Three bosons on a ring with a barrier

Three bosons (ħ = m = 1) move in the continuum on a ring of circumference 16, with −8 ≤ x ≤ 8, in the potential v(x) = χ[−0.5, 0.5], where χ is 1 on its interval and 0 elsewhere. They have the softened dipolar repulsion w(r) = 2/(r² + 0.5625)^(3/2) along the chord r = (16/π)|sin(πΔx/16)|. E is the lowest level without flux. What does a flux Φ of half a quantum do?

Bounds, including those on w and one-particle levels, are rounded outwards (lower ones down, upper ones up). Gaps come from the printed numbers.

The lowest one-particle levels are:
Φ | orbital | free wavenumber | energy to first order in v | certified at least
0 | 1 | 0 | 0 + 0.063 | 0.016
0 | 2, 3 | ±(1/8)π | 0.077 + 0.063 ± 0.061 | 0.078, 0.148
0 | 4, 5 | ±(1/4)π | 0.308 + 0.063 ± 0.056 | 0.313, 0.412
½ | 1, 2 | ±(1/16)π | 0.019 + 0.063 ± 0.062 | 0.019, 0.065
Dropping w gives E ≥ 3 × 0.016 = 0.048, and w ≥ w(16/π) ≥ 0.014 for each of three pairs raises that to 0.090.

A preliminary trial state gives E ≤ 0.4. Bazley's inequality w ≥ P[P(w + c)⁻¹P]⁻¹P − c holds for any projection P and shift c > 0. If P keeps the orbital products with energy under the cutoff 0.4 + 3c, all others stay at or above 0.4, and a finite matrix gives the bound. Projected singly, the pairs in the orbitals (1,1,1), even or odd under exchange, would trade means for harmonic means:
pair | number | ⟨w⟩ | 1/⟨1/(w + 0.1)⟩ − 0.1
(1,1) even | 3 | 0.611 | 0.100
First order is about 0.048 + 3 × 0.611 ≈ 1.881. The cutoff 0.7 keeps 22 states and gives 0.374. The best trial state's main configurations in the first eight orbitals have these uncertified weights.
orbitals | energy | in that matrix's lowest state | in the best trial state
(1,1,1) | 3 × 0.016 = 0.048 | 0.3746 | 0.2913
(1,1,3) | 2 × 0.016 + 0.148 = 0.180 | 0.2237 | 0.1999
(1,2,2) | 0.016 + 2 × 0.078 = 0.172 | 0.1931 | 0.1778
(2,3,4) | 0.078 + 0.148 + 0.313 = 0.539 | 0.0498 | 0.0794
(3,3,3) | 3 × 0.148 = 0.444 | 0.0453 | 0.0699
(2,2,5) | 2 × 0.078 + 0.412 = 0.568 | 0.0262 | 0.0509
(1,2,4) | 0.016 + 0.078 + 0.313 = 0.407 | 0.0274 | 0.0299
all others | – | 0.0599 | 0.1009

Rayleigh–Ritz gives upper bounds, and gaps are relative to w's effect, 0.347.
c | cutoff | states | lower | upper | gap | time
0.1 | 0.7 | 22 | 0.374 | 0.431 | 16% | 30 ms
0.3 | 1.3 | 58 | 0.3914 | 0.3979 | 1.9% | 30 ms
0.7 | 2.5 | 153 | 0.39456 | 0.39554 | 0.28% | 40 ms
1.5 | 4.9 | 404 | 0.39507 | 0.39519 | 0.035% | 80 ms
3 | 9.4 | 1045 | 0.395134 | 0.395148 | 0.0040% | 0.47 s
At the fixed cutoff 4.9, c = 0.075 gives 0.394790, c = 0.75 gives 0.395027, c = 1.5 gives 0.395078 and c = 1.65 gives only the omitted states' 4.9 − 3 × 1.65 = −0.05. Altogether 0.395134 ≤ E ≤ 0.395148.

The same method encloses the other state.
state | bound without w | main orbitals and weight | lower | upper | minus E
lowest level at Φ = ½ | 0.057 | (1,2,2), 26% | 0.4116828 | 0.4116923 | [0.0165348, 0.0165583]
The flux raises the ground state by between 0.0165348 and 0.0165583.

Other repulsions give:
w | ground state at Φ = 0 | at Φ = ½ | shift
0.2/(r² + 0.5625)^(3/2) | [0.16444, 0.16488] | [0.18244, 0.18293] | [0.01756, 0.01849]
0.5/(r² + 0.5625)^(3/2) | [0.24356, 0.24423] | [0.26293, 0.26361] | [0.01870, 0.02005]
1/(r² + 0.5625)^(3/2) | [0.31200, 0.31238] | [0.33023, 0.33060] | [0.01785, 0.01860]
3/(r² + 0.5625)^(3/2) | [0.46013, 0.46017] | [0.47569, 0.47573] | [0.01552, 0.01560]